Classical spins with off-diagonal and single-ion terms on the fcc lattice, with J₁, Γ₁ and A

The infinite fcc lattice consists of the integer points (x, y, z) with x + y + z even, with metric R² = x² + y² + z². Each site has a classical unit vector S in three dimensions, and each pair of class 1 has the energy J₁ S·S′ − Γ₁ n_αn_β(S_αS′_β + S_βS′_α). For the separation (x, y, z) from S to S′, n is the shortest integer vector along it, and α, β are the axes on which n is not zero. Each site adds A S_z².

class | R² | example | pairs per site
1 | 2 | (0,0,0) to (1,1,0) | 6

Bound the ground-state energy per site, E₀, for (J₁, Γ₁, A) = (4, −6, −1), (−2, −1, 3), (5, −1, 2) and (2, −1, 2).

Decimal bounds are rounded outwards (lower ones down, upper ones up). Gaps come from the printed bounds.

The Luttinger–Tisza method relaxes |S| = 1 on every site to ⟨|S|²⟩ = 1 on average. The energy is then a quadratic form in Fourier modes, so E₀ ≥ min λ(k), where λ is the lowest eigenvalue of Λ = ½ Σ M e^(ik·r), summed over the separations r, with M the matrix of a bond S·MS′ (and twice the single-ion matrix at r = 0). Here k·r = ux + vy + wz. The nonzero upper entries are
Λ(x,x) = Λ(y,y) = 2J₁(cos u cos v + cos u cos w + cos v cos w)
Λ(x,y) = 2Γ₁ sin u sin v
Λ(x,z) = 2Γ₁ sin u sin w
Λ(y,z) = 2Γ₁ sin v sin w
Λ(z,z) = 2J₁(cos u cos v + cos u cos w + cos v cos w) + A

Symmetric points of the zone, with some exact eigenvalues, are:
k₁ = (0°, 0°, 0°): 6J₁ (×2), 6J₁ + A
k₂ = (180°, 0°, 0°): −2J₁ (×2), A − 2J₁
k₃ = (0°, 0°, 180°): −2J₁ (×2), A − 2J₁
k₄ = (180°, 0°, 90°): −2J₁ (×2), A − 2J₁
k₅ = (90°, 90°, 90°): −2Γ₁, and two more

For (4, −6, −1), the largest singular value of M is 10 in class 1, and the single-ion term is at least −1, so term by term E₀ ≥ −6·10 − 1 = −61.
In floating point, λ = 23, −9, −9, −9, −24.3396 at the symmetric points. The least found is −24.3396, at k₅. A grid of N steps along each reciprocal period misses at most B(2π/N)²/8, where B sums bounds on Λ's second derivatives in those phases. With B = 72, the grids N = 8, 64, 8192 (refined only where needed, in interval arithmetic) each have the least λ = −24.33956, and so prove E₀ ≥ −29.9, −24.427, −24.3396, in 0.5 s.
Collinear spins with periods (1,0,1), (0,1,1), (1,1,−2), pointing along [143,143,−147] at (0,0,0); [−143,−143,147] at (2,0,0), have energies per site, coupling by coupling, of (0, −23.99386, −0.34571) and E ≤ −24.3395. So −24.3396 ≤ E₀ ≤ −24.3395. Relative to the size of the upper bound, the gaps were 151% (terms) and 0.00041% (Luttinger–Tisza, all from the grid and rounding).

For (−2, −1, 3), the largest singular value of M is 3 in class 1, and the single-ion term is at least 0, so term by term E₀ ≥ −6·3 = −18.
Here λ = −12, 4, 4, 4, −3.2749 at the symmetric points. The least found is −12, at k₁. With B = 24, the grids N = 8, 64, 8192 each have the least λ = −12, and so prove E₀ ≥ −13.9, −12.029, −12.0001, in 0.1 s.
Parallel spins along (0,1,0) have energies (−12, 0, 0) and E = −12. So −12.0001 ≤ E₀ ≤ −12. The gaps were 50% (terms) and 0.00083% (Luttinger–Tisza, all from the grid and rounding).

For (5, −1, 2), the largest singular value of M is 6 in class 1, and the single-ion term is at least 0, so term by term E₀ ≥ −6·6 = −36.
Here λ = 30, −10, −10, −10, −3.4641 at the symmetric points. The least found is −31/3, at k = (33.6°, 33.6°, 180°). With B = 51, the grids N = 8, 64, 8192 have the least λ = −10.1421, −10.3333, −31/3, and so prove E₀ ≥ −14.1, −10.395, −10.3334, in 1 s. The eigenvector there is linearly polarized.
Collinear spins with periods (1,0,1), (1,0,−1), (0,2,0), pointing along [0,1,0] at (0,0,0); [0,−1,0] at (1,1,0), have energies (−10, 0, 0) and E = −10. So −10.3334 ≤ E₀ ≤ −10. The gaps were 260% (terms) and 3.3% (Luttinger–Tisza).

For (2, −1, 2), the largest singular value of M is 3 in class 1, and the single-ion term is at least 0, so term by term E₀ ≥ −6·3 = −18.
Here λ = 12, −4, −4, −4, −3.4641 at the symmetric points. The least found is −14/3, at k = (131.8°, 131.8°, 0°). With B = 24, the grids N = 8, 64, 8192 have the least λ = −4.6569, −4.6649, −4.66667, and so prove E₀ ≥ −6.6, −4.694, −4.6667, in 0.8 s. The eigenvector there is linearly polarized.
Noncoplanar spins, optimized in the 27-site cell with periods (3,3,0), (3,0,3), (0,3,3) (directions not listed), have energies (−2.8878, −1.3115, 0.0504) and E ≤ −4.1489. So −4.6667 ≤ E₀ ≤ −4.1489. The gaps were 334% (terms) and 12% (Luttinger–Tisza).